Weighted clusters for the spin-1/2 XXZ model on the bond-decorated square-octagon lattice, J = (1, 1), Δ = −0.5

Spins 1/2 sit on the infinite square-octagon lattice with an extra site on every bond. Its 2D cell has ten sites (A1 to A4, B1 to B4, C1, C2), and C1(0,1) is C1 shifted by (0,1) cells. Each cell's twelve bonds form two symmetry classes:
class 1, J₁ = 1: A1–B1, A1–B2, A2–B1, A2–B3, A3–B3, A3–B4, A4–B2, A4–B4 (making octagons)
class 2, J₂ = 1: A1–C1, A2–C2, A3–C1(0,1), A4–C2(1,0) (making three-site paths)
H = Σ J (SˣᵢSˣⱼ + SʸᵢSʸⱼ + Δ SᶻᵢSᶻⱼ) counts each bond once, with Δ = −0.5 and ħ = 1. Bound the ground-state energy per site, e.

Bounds are rounded outwards (lower ones down, upper ones up), and a tiny safety margin can shift even round values. Gaps and percentages come from the printed numbers.

Let t₁, t₂ be the means of ⟨SˣSˣ + SʸSʸ⟩ over each class and z₁, z₂ those of ⟨SᶻSᶻ⟩ over each class. Then e = 0.8 t₁ + 0.4 t₂ − 0.4 z₁ − 0.2 z₂. One bond splits by its total Sᶻ, with levels −0.375, 0.625, −0.125. Term by term, e ≥ −(6/5) × 0.375 = −0.4500.

Any state bounds e from above. These repeat a unit along the given cell vectors, perhaps with commuting or disjoint gates on top, so that interval arithmetic can evaluate them on the infinite lattice.
optimized unit | repeated by | e ≤
ten unentangled spins | (1,0) (0,1) | −0.3 + 10⁻⁶
ten spins with 12 commuting gates exp(−iθSᶻSᶻ), one a bond, in local axes | (1,0) (0,1) | −0.3125
one 10-site cluster | (1,0) (0,1) | −0.3133
two 10-site clusters joined by four 4-site gates | (1,1) (1,−1) | −0.3168

For Anderson's cluster bound, spread one cell's total couplings, 8 for t₁, 4 for t₂, −4 for z₁ and −2 for z₂, over the matching terms in a cluster, to make an operator W. Averaged over its symmetry copies, ⟨W⟩ = 10e in the ground state, so e ≥ λ/10 for its lowest eigenvalue λ. The weights can be tuned, and other terms added with weights that cancel over equivalent places, since neither changes that average. These are six of 47 clusters tried with tuned weights, each the best trade-off of bound and simplicity in its size range, except V, picked as a weaker contrast:
I, a class-1 bond with its three neighbours: A1, B1, B2, C1, A2
II, A1 with its three neighbours and three further sites: A1, C1, A3(0,−1), B1, B2, A2, A4
III, B1 with its two neighbours and six further sites: B1, A1, A2, B2, B3, C1, C2, A3(0,−1), A4(−1,0)
IV, C1 with its two neighbours and eight further sites: C1, A1, A3(0,−1), B1, B2, B3(0,−1), B4(0,−1), A2, A4, A2(0,−1), A4(0,−1)
V, a class-1 octagon with its four neighbours: A1, B1, A2, B3, A3, B4, A4, B2, C1, C2, C1(0,1), C2(1,0)
VI, A1 with its three neighbours and ten further sites: A1, C1, A3(0,−1), B1, B2, A2, A4, B3, B4, A3, B3(0,−1), B4(0,−1), C2, C2(1,0)

The table has certified lower bounds on e, with the number of free weights in brackets. The gap is from a row's best bound to the best trial state's energy, relative to that energy's magnitude, 0.3168.
cluster | sites | bonds by class | equal weights | tuned weights | added pair terms | added four-site terms | gap | seconds
I | 5 | 3+1 | −0.3416 | −0.3366 (4) | −0.3366 (6) | −0.3366 (9) | 6.3% | 0.1
II | 7 | 4+2 | −0.3392 | −0.3299 (4) | none free | none free | 4.1% | 0.3
III | 9 | 4+4 | −0.3346 | −0.3269 (4) | −0.3257 (8) | not run | 2.8% | 0.5
IV | 11 | 8+2 | −0.3334 | −0.3252 (2) | none free | not run | 2.7% | 0.7
V | 12 | 8+4 | −0.3269 | none free | none free | not run | 3.2% | 0.3
VI | 14 | 10+4 | −0.3277 | −0.3233 (12) | −0.3225 (46) | not run | 1.8% | 19
On VI, tuned weights close 40% of the gap from −0.3277 and added pair terms 7.3%. The 11 sites of IV beat the 12 of V by 0.0017.

Number the sites of IV from 1 to 11. Each row's terms share its weight evenly.
for | terms | equal weight | mean in a ground state of that W | tuned weight
t₁ | 2–4, 2–5, 3–6, 3–7 | 4 | −0.254 | 5.8
t₁ | 4–8, 5–9, 6–10, 7–11 | 4 | −0.389 | 2.2
t₂ | 1–2, 1–3 | 4 | −0.314 | 4
z₁ | 2–4, 2–5, 3–6, 3–7 | −2 | −0.034 | −2.6
z₁ | 4–8, 5–9, 6–10, 7–11 | −2 | −0.139 | −1.4
z₂ | 1–2, 1–3 | −2 | −0.072 | −2
Equal weights let t₁ be −0.389 on 4–8 but −0.254 on the equivalent 2–4. Tuning gives these two terms the weights 0.55 and 1.5, and both means become −0.302 in a mixture of the tuned W's lowest states. For total Sᶻ = 1/2, 3/2, 5/2, 7/2, 9/2, W's lowest levels are −3.2516, −3.1908, −3.0552, −2.8071, −2.3089, and no other sector goes below the least of them. With these rounded weights, interval Cholesky factorization proves W ≥ −3.2516, so e ≥ −0.3252.

The best lower bound is the table's entry for VI with added pair terms, whose certificate isn't printed. So −0.3225 ≤ e ≤ −0.3168, which is 0.0168 to 0.0225 below the unentangled state's −0.3. Quantum Monte Carlo on 1000 sites at temperature 1/40 gives an uncertified −0.3180 ± 0.0001, 79% of the way from the lower bound to the upper.
uncertified mean | optimum of cluster VI | best trial state | difference × coefficient in e
t₁ | −0.2955 | −0.2894 | 0.0049
t₂ | −0.2937 | −0.2841 | 0.0038
z₁ | −0.0529 | −0.0478 | −0.0020
z₂ | −0.0515 | −0.0458 | −0.0011
The last column adds up to 0.0056, which differs from cluster VI's gap of 0.0057 owing to rounding.

Retuning cluster IV, without added terms, at other values of Δ gives these bounds, beside its uncertified means:
Δ | e ≥ | t₁ | t₂ | z₁ | z₂
−1.1 | −0.3301 | 0.00 | 0.00 | 0.25 | 0.25
−0.9 | −0.3034 | −0.28 | −0.28 | −0.03 | −0.03
−0.7 | −0.3128 | −0.29 | −0.29 | −0.05 | −0.04
−0.3 | −0.3400 | −0.31 | −0.30 | −0.07 | −0.06
−0.1 | −0.3569 | −0.31 | −0.30 | −0.08 | −0.07
0.3 | −0.3961 | −0.31 | −0.29 | −0.09 | −0.08
Used as a trial state at another Δ, the original ground state has energy e + (0.8 z₁ + 0.4 z₂)(Δ + 0.5), which can't be below that row's bound. Since e ≤ −0.3168, Δ = 0.3 gives 0.8 z₁ + 0.4 z₂ ≥ (−0.3961 + 0.3168)/0.8 ≥ −0.100 and Δ = −0.9 gives 0.8 z₁ + 0.4 z₂ ≤ (−0.3034 + 0.3168)/(−0.4) ≤ −0.033.